A sum of squares for the cluster model in a field on a graph of five sites and six bonds

Each site has a spin ½ with Pauli matrices X, Y, Z, and a string is a product of these. Enclose the lowest eigenvalue E₀ of
  (a) H = −2X₁Z₂Z₃ − 2Z₁X₂Z₃Z₄ − 3Z₁Z₂X₃Z₄Z₅ − 2Z₂Z₃X₄ − Z₃X₅ − 3Y₁ − Y₂ − Y₃ − 3Y₄ − 3Y₅
  (b) H = −X₁Z₂Z₃ − 2Z₁X₂Z₃Z₄ − 2Z₁Z₂X₃Z₄Z₅ − Z₂Z₃X₄ − 2Z₃X₅ − Y₁ − Y₂ − 2Y₃ − Y₄ − Y₅

Bounds are rounded outwards (lower ones down, upper ones up). Unless stated otherwise, percentages come from the rounded numbers as printed.

(a) Giving each term its own lowest eigenvalue, E₀ ≥ −21. The aim is to write the energy as a constant plus squares A†A, whose means cannot be negative. H is unchanged by the site permutation (1 4). Average the ground state over the group that this generates, and write ≃ between operators that then have equal means. Then H ≃ −4X₁Z₂Z₃ − 2Z₁X₂Z₃Z₄ − 3Z₁Z₂X₃Z₄Z₅ − Z₃X₅ − 6Y₁ − Y₂ − Y₃ − 3Y₅. In A†A, two strings with real coefficients leave a cross term only if they commute, and a relative factor i reverses that. Take
  A₁ = 6 − 9Y₅ − 4iZ₃Z₅ + 3iZ₁Z₂X₃Z₄X₅
    A₁†A₁ = 142 − 108Y₅ − 72Z₃X₅ − 54Z₁Z₂X₃Z₄Z₅ + 24Z₁Z₂Y₃Z₄Y₅
  A₂ = 6X₁Z₂Z₃ + 3iX₁Z₂X₃ − 3X₁X₄ − 2Z₁X₂Z₃ − Z₁Y₂Y₄
    A₂†A₂ = 59 − 36Y₃ − 36Z₂Z₃X₄ − 24Y₁Y₂ + 12Y₁X₂Z₃Y₄ + 12Y₁Y₂Y₃ + 6Y₁Y₂Z₄ ≃ 59 − 36Y₃ − 36X₁Z₂Z₃ − 24Y₁Y₂ + 12Y₁X₂Z₃Y₄ + 12Y₁Y₂Y₃ + 6Y₁Y₂Z₄
  A₃ = 9 − 4X₁Z₂Z₃ − 2Z₁X₂Z₃Z₄ − 6Y₁ − Y₂ + 2iZ₃Z₅ − Z₁Y₂Y₄ + 2iZ₁Z₂X₃Z₄X₅
    A₃†A₃ = 147 − 72X₁Z₂Z₃ − 36Z₁X₂Z₃Z₄ − 108Y₁ − 18Y₂ − 18Z₁Y₂Y₄ + 16Y₁Y₂Z₄ − 8Y₁X₂Z₃Y₄ + 4Z₂Z₃X₄ + 12Y₁Y₂ + 24X₁Z₂X₃Z₄X₅ + 2Z₁Y₄ + 4Z₁X₂X₃Z₄X₅ − 8Z₁Z₂Y₃Z₄Y₅ ≃ 147 − 68X₁Z₂Z₃ − 36Z₁X₂Z₃Z₄ − 108Y₁ − 18Y₂ − 2Y₁Y₂Z₄ − 8Y₁X₂Z₃Y₄ + 12Y₁Y₂ + 24Z₁Z₂X₃X₄X₅ + 2Y₁Z₄ + 4Z₁X₂X₃Z₄X₅ − 8Z₁Z₂Y₃Z₄Y₅
  A₄ = 9 − 9Z₁Z₂X₃Z₄Z₅ − 6Y₅ − 3iZ₁Z₂X₃X₄Z₅ − iZ₁X₂X₃Z₄Z₅ − 3iX₁Z₂X₃Z₄Z₅
    A₄†A₄ = 217 − 162Z₁Z₂X₃Z₄Z₅ − 108Y₅ − 54Y₄ − 18Y₂ − 54Y₁ − 36Z₁Z₂X₃X₄X₅ − 12Z₁X₂X₃Z₄X₅ − 36X₁Z₂X₃Z₄X₅ + 6Y₂Y₄ + 18Y₁Y₄ + 6Y₁Y₂ ≃ 217 − 162Z₁Z₂X₃Z₄Z₅ − 108Y₅ − 108Y₁ − 18Y₂ − 72Z₁Z₂X₃X₄X₅ − 12Z₁X₂X₃Z₄X₅ + 12Y₁Y₂ + 18Y₁Y₄
Let W = A₁†A₁ + 2A₂†A₂ + 3A₃†A₃ + A₄†A₄, and compare it with the energy term by term:
operator | coefficient in W | in 72H
X₁Z₂Z₃ | 2·(−36) + 3·(−68) = −276 | −288
Z₁X₂Z₃Z₄ | 3·(−36) = −108 | −144
Z₁Z₂X₃Z₄Z₅ | −54 − 162 = −216 | −216
Z₃X₅ | −72 | −72
Y₁ | 3·(−108) − 108 = −432 | −432
Y₂ | 3·(−18) − 18 = −72 | −72
Y₃ | 2·(−36) = −72 | −72
Y₅ | −108 − 108 = −216 | −216
Z₁Z₂Y₃Z₄Y₅ | 24 + 3·(−8) = 0 | 0
Y₁Y₂ | 2·(−24) + 3·12 + 12 = 0 | 0
Y₁X₂Z₃Y₄ | 2·12 + 3·(−8) = 0 | 0
Y₁Y₂Y₃ | 2·12 = 24 | 0
Y₁Y₂Z₄ | 2·6 + 3·(−2) = 6 | 0
Z₁Z₂X₃X₄X₅ | 3·24 − 72 = 0 | 0
Y₁Z₄ | 3·2 = 6 | 0
Z₁X₂X₃Z₄X₅ | 3·4 − 12 = 0 | 0
Y₁Y₄ | 18 | 0
1 | 142 + 2·59 + 3·147 + 217 = 918 | 0
So 72H ≃ W − 918 − 12X₁Z₂Z₃ − 36Z₁X₂Z₃Z₄ − 24Y₁Y₂Y₃ − 6Y₁Y₂Z₄ − 6Y₁Z₄ − 18Y₁Y₄. As ⟨W⟩ ≥ 0 and no string's mean exceeds 1 in size, E₀ ≥ (−918 − 12 − 36 − 24 − 6 − 6 − 18)/72 = −85/6 ≥ −14.1667.

For an upper bound, start from the state with X₁Z₂Z₃ = Z₂Z₃X₄ = Z₁X₂Z₃Z₄ = Z₃X₅ = Z₁Z₂X₃Z₄Z₅ = 1. With c = cos θ and s = sin θ, U = exp(iθG/2) has U†PU = cP + i·sPG if P anticommutes with G. Apply U in turn for
  G = Z₃Z₅, c₁ = 4/5, s₁ = −3/5
  G = Z₂Z₃Z₄, c₂ = 12/13, s₂ = −5/13
  G = Z₁Z₂Z₃, c₃ = 15/17, s₃ = −8/17
Only products of the fixed strings have nonzero means in the starting state, so ⟨X₁Z₂Z₃⟩ = c₃ = 15/17, ⟨Z₁X₂Z₃Z₄⟩ = c₂c₃ = 180/221, ⟨Z₁Z₂X₃Z₄Z₅⟩ = c₁c₂c₃ = 144/221, ⟨Z₂Z₃X₄⟩ = c₂ = 12/13, ⟨Z₃X₅⟩ = c₁ = 4/5, ⟨Y₁⟩ = −s₃ = 8/17, ⟨Y₂⟩ = ⟨Y₃⟩ = 0, ⟨Y₄⟩ = −s₂ = 5/13, ⟨Y₅⟩ = −s₁ = 3/5. This gives ⟨H⟩ = −2·(15/17) − 2·(180/221) − 3·(144/221) − 2·(12/13) − 4/5 − 3·(8/17) − 3·(5/13) − 3·(3/5) ≤ −12.3601.

Hence −14.1667 ≤ E₀ ≤ −12.3601, a gap of 15% of the trial energy's depth below the spectrum's mean (at 0). Numerically (uncertified) E₀ ≈ −13.0661, so the lower bound has 61% of the slack. Of the unrounded lower bound's slack in the ground state, in shares rounded to add up, the squares in turn hold 8%, 13%, 17%, 3%, and the leftover terms 59%.

(b) Term by term, E₀ ≥ −14. Average as before. Then H ≃ −2X₁Z₂Z₃ − 2Z₁X₂Z₃Z₄ − 2Z₁Z₂X₃Z₄Z₅ − 2Z₃X₅ − 2Y₁ − Y₂ − 2Y₃ − Y₅. Take
  A₁ = 10 − 3X₁Z₂Z₃ − 4Z₁X₂Z₃Z₄ − 3Z₁Z₂X₃Z₄Z₅ − 5Y₁ − 2Y₂ − 2iX₃X₅
    A₁†A₁ = 167 − 60X₁Z₂Z₃ − 80Z₁X₂Z₃Z₄ − 60Z₁Z₂X₃Z₄Z₅ − 100Y₁ − 40Y₂ + 24Y₁Y₂Z₄ + 18Y₁Y₃Z₄Z₅ − 12X₁Z₂Y₃X₅ + 24Y₂Y₃Z₅ − 16Z₁X₂Y₃Z₄X₅ − 12Z₁Z₂Z₄Y₅ + 20Y₁Y₂
  A₂ = 8 − 6Z₃X₅ − 6Y₃ + 2iZ₃Z₅ + iX₁Z₂X₃ + 2iZ₁X₂X₃Z₄ − iZ₁Z₂Z₃Z₄Z₅
    A₂†A₂ = 146 − 96Z₃X₅ − 96Y₃ − 24Y₅ + 12X₁Z₂Y₃X₅ + 24Z₁X₂Y₃Z₄X₅ + 12Z₁Z₂Z₄Y₅ + 24X₃Z₅ − 12X₁Z₂Z₃ − 24Z₁X₂Z₃Z₄ − 12Z₁Z₂X₃Z₄Z₅ − 4Z₁Z₂Z₄ + 4Y₁Y₂Z₄ + 2Y₁Y₃Z₄Z₅ + 4Y₂Y₃Z₅
  A₃ = 4X₁Z₂Z₃ + iX₁X₂Z₃ − 3X₁X₄ − 2Z₁X₂Z₃
    A₃†A₃ = 30 − 8Y₂ − 24Z₂Z₃X₄ − 16Y₁Y₂ + 4Y₁ ≃ 30 − 8Y₂ − 24X₁Z₂Z₃ − 16Y₁Y₂ + 4Y₁
  A₄ = 2 + Z₁X₂Z₃Z₄ − 3Y₅ + 2iX₃X₅ − 3Y₂Y₃Z₅ + iZ₁Z₂X₃Z₄X₅
    A₄†A₄ = 28 + 4Z₁X₂Z₃Z₄ − 12Y₅ − 12Y₂Y₃Z₅ − 4Z₁X₂Y₃Z₄X₅ − 12Z₁Z₂X₃Z₄Z₅ − 12X₃Z₅ + 4Z₁Z₂Z₄
Let W = A₁†A₁ + A₂†A₂ + A₃†A₃ + 2A₄†A₄:
operator | in W | in 48H
X₁Z₂Z₃ | −60 − 12 − 24 = −96 | −96
Z₁X₂Z₃Z₄ | −80 − 24 + 2·4 = −96 | −96
Z₁Z₂X₃Z₄Z₅ | −60 − 12 + 2·(−12) = −96 | −96
Z₃X₅ | −96 | −96
Y₁ | −100 + 4 = −96 | −96
Y₂ | −40 − 8 = −48 | −48
Y₃ | −96 | −96
Y₅ | −24 + 2·(−12) = −48 | −48
Y₁Y₂Z₄ | 24 + 4 = 28 | 0
Y₁Y₃Z₄Z₅ | 18 + 2 = 20 | 0
X₁Z₂Y₃X₅ | −12 + 12 = 0 | 0
Y₂Y₃Z₅ | 24 + 4 + 2·(−12) = 4 | 0
Z₁X₂Y₃Z₄X₅ | −16 + 24 + 2·(−4) = 0 | 0
Z₁Z₂Z₄Y₅ | −12 + 12 = 0 | 0
Y₁Y₂ | 20 − 16 = 4 | 0
X₃Z₅ | 24 + 2·(−12) = 0 | 0
Z₁Z₂Z₄ | −4 + 2·4 = 4 | 0
1 | 167 + 146 + 30 + 2·28 = 399 | 0
So 48H ≃ W − 399 − 28Y₁Y₂Z₄ − 20Y₁Y₃Z₄Z₅ − 4Y₂Y₃Z₅ − 4Y₁Y₂ − 4Z₁Z₂Z₄. Thus E₀ ≥ (−399 − 28 − 20 − 4 − 4 − 4)/48 = −153/16 = −9.5625.

For an upper bound, start from the state with X₁Z₂Z₃ = Z₂Z₃X₄ = Z₁X₂Z₃Z₄ = Z₃X₅ = Z₁Z₂X₃Z₄Z₅ = 1. Apply U in turn for
  G = X₃X₅, c₁ = 24/25, s₁ = 7/25
  G = Z₃Z₅, c₂ = 40/41, s₂ = −9/41
  G = Z₂Z₃Z₄, c₃ = 40/41, s₃ = −9/41
  G = Z₁Z₂Z₃, c₄ = 40/41, s₄ = −9/41
Then ⟨X₁Z₂Z₃⟩ = c₁c₄ = 192/205, ⟨Z₁X₂Z₃Z₄⟩ = c₁c₃c₄ = 1536/1681, ⟨Z₁Z₂X₃Z₄Z₅⟩ = c₁c₂c₃c₄ = 61440/68921, ⟨Z₂Z₃X₄⟩ = c₁c₃ = 192/205, ⟨Z₃X₅⟩ = c₁c₂ = 192/205, ⟨Y₁⟩ = −c₁s₄ = 216/1025, ⟨Y₂⟩ = 0, ⟨Y₃⟩ = s₁c₂c₃c₄ = 17920/68921, ⟨Y₄⟩ = −c₁s₃ = 216/1025, ⟨Y₅⟩ = −c₁s₂ = 216/1025. This gives ⟨H⟩ = −192/205 − 2·(1536/1681) − 2·(61440/68921) − 192/205 − 2·(192/205) − 216/1025 − 2·(17920/68921) − 216/1025 − 216/1025 ≤ −8.5089.

Hence −9.5625 ≤ E₀ ≤ −8.5089, a gap of 12% of the trial energy's depth below the spectrum's mean (at 0). Numerically E₀ ≈ −8.7969, so the lower bound has 73% of the slack. The squares hold 28%, 3%, 8%, 27%, and the leftover terms 34%.